A one-dimensional mixture of two Bose gases and one Fermi gas with contact repulsion

Spinless particles fill an infinite line, with ħ = 1, total density 1 and pair potentials λc δ(x − x′). We bound the ground-state energy per particle, E, at λ = 0.02, 0.1, 1 and 10.

Species | Density | Mass | c with A | c with B | c with C
A (boson) | 0.5 | 1 | 4 | 2 | 1
B (boson) | 0.2 | 1 | 2 | 6 | 4
C (fermion) | 0.3 | 1 | 1 | 4 | –

Bounds on E and e(γ) are rounded outwards (lower ones down, upper ones up). Gaps come from the printed numbers.

A Lieb–Liniger gas of density n, inverse mass μ and coupling g has the energy density μn³e(γ)/2, with γ = g/(μn). Here e rises from γ at weak coupling to π²/3, and is enclosed from its integral equation, at the unrounded γ. The lowest state of any symmetry is bosonic, so this is a lower bound for any set of species that share μ and g. Split H into such pieces, where the μ's of those that hold a species add to at most its 1/mass, and the g's of those that hold a pair to at most its λc. The pieces' energies add to a lower bound. Like fermions never meet, so their coupling counts as ∞.

λ | Piece | n | μ | g | γ | e(γ) ≥ | Energy
0.02 | ABC | 1 | 0.03 | 0.02 | 0.667 | 0.4640 | 0.00696
0.02 | AB | 0.7 | 0.4 | 0.02 | 0.0714 | 0.06365 | 0.00437
0.02 | BC | 0.5 | 0.032 | 0.06 | 3.75 | 1.531 | 0.00306
0.02 | A | 0.5 | 0.57 | 0.04 | 0.140 | 0.1193 | 0.00425
0.02 | B | 0.2 | 0.538 | 0.02 | 0.186 | 0.1540 | 0.00033
0.02 | C | 0.3 | 0.938 | ∞ | ∞ | 3.289 | 0.04165
So E ≥ 0.0606.
0.1 | ABC | 1 | 0.13 | 0.1 | 0.769 | 0.5206 | 0.03384
0.1 | AB | 0.7 | 0.36 | 0.1 | 0.397 | 0.3008 | 0.01857
0.1 | BC | 0.5 | 0.16 | 0.3 | 3.75 | 1.531 | 0.01531
0.1 | A | 0.5 | 0.51 | 0.2 | 0.784 | 0.5287 | 0.01685
0.1 | B | 0.2 | 0.35 | 0.1 | 1.43 | 0.8327 | 0.00117
0.1 | C | 0.3 | 0.71 | ∞ | ∞ | 3.289 | 0.03153
So E ≥ 0.1172.
1 | ABC | 1 | 0.4 | 1 | 2.50 | 1.211 | 0.2422
1 | AB | 0.7 | 0.24 | 1 | 5.95 | 1.912 | 0.0787
1 | BC | 0.5 | 0.36 | 3 | 16.7 | 2.630 | 0.0592
1 | A | 0.5 | 0.36 | 2 | 11.1 | 2.383 | 0.0536
1 | C | 0.3 | 0.24 | ∞ | ∞ | 3.289 | 0.0107
So E ≥ 0.444. Unused coupling: BB 1.
10 | ABC | 1 | 1 | 10 | 10.0 | 2.310 | 1.1550
So E ≥ 1.155. Unused coupling: AA 30, AB 10, BB 50, BC 30.

From above, a group of species shares one Lieb–Liniger wavefunction, with μ averaged over its particles and g over its pairs. Groups that overlap are independent, and add the mean field λc n n′ for each two of their species. Separate domains divide the line; n is then the density inside one, and its energy is weighted by its share.

λ | Group | Domain (share) | n | μ | g | γ | e(γ) ≤ | Energy
0.02 | A | 1 (1) | 0.5 | 1 | 0.08 | 0.160 | 0.1345 | 0.00841
0.02 | B | 1 (1) | 0.2 | 1 | 0.12 | 0.600 | 0.4259 | 0.00170
0.02 | C | 1 (1) | 0.3 | 1 | ∞ | ∞ | 3.290 | 0.04442
Mean field adds 0.01180, so E ≤ 0.0664.
0.1 | A | 1 (1) | 0.5 | 1 | 0.4 | 0.800 | 0.53715 | 0.03357
0.1 | B | 1 (1) | 0.2 | 1 | 0.6 | 3.00 | 1.3522 | 0.00541
0.1 | C | 1 (1) | 0.3 | 1 | ∞ | ∞ | 3.2899 | 0.04441
Mean field adds 0.05900, so E ≤ 0.1424.
1 | A | 1 (0.75) | 2/3 | 1 | 4 | 6.00 | 1.919 | 0.2132
1 | C | 1 (0.75) | 0.4 | 1 | ∞ | ∞ | 3.290 | 0.0790
1 | B | 2 (0.25) | 0.8 | 1 | 6 | 7.50 | 2.097 | 0.1342
Mean field adds 0.2000, so E ≤ 0.627.
10 | AB | 1 (0.69) | 70/69 | 1 | 1640/49 | 33.0 | 2.926 | 1.0540
10 | C | 2 (0.31) | 30/31 | 1 | ∞ | ∞ | 3.290 | 0.4622
So E ≤ 1.517.

Method | λ = 0.02 | λ = 0.1 | λ = 1 | λ = 10
E ≥, pieces of one species (0.08 s per λ) | 0.0545 | 0.0833 | 0.190 | 0.253
E ≥, pieces of up to two species (0.06 s) | 0.0603 | 0.1152 | 0.406 | 0.725
E ≥, pieces of up to three species (0.06 s) | 0.0606 | 0.1172 | 0.444 | 1.155
E ≤, all independent | 0.0664 | 0.1424 | 0.781 | 6.154
E ≤, one group | 1.6450 | 1.6450 | 1.645 | 1.645
E ≤, all apart | 0.1586 | 0.3407 | 1.010 | 1.546
E ≤, best grouping | 0.0664 | 0.1424 | 0.627 | 1.517
best gap/upper bound | 8.7% | 18% | 29% | 24%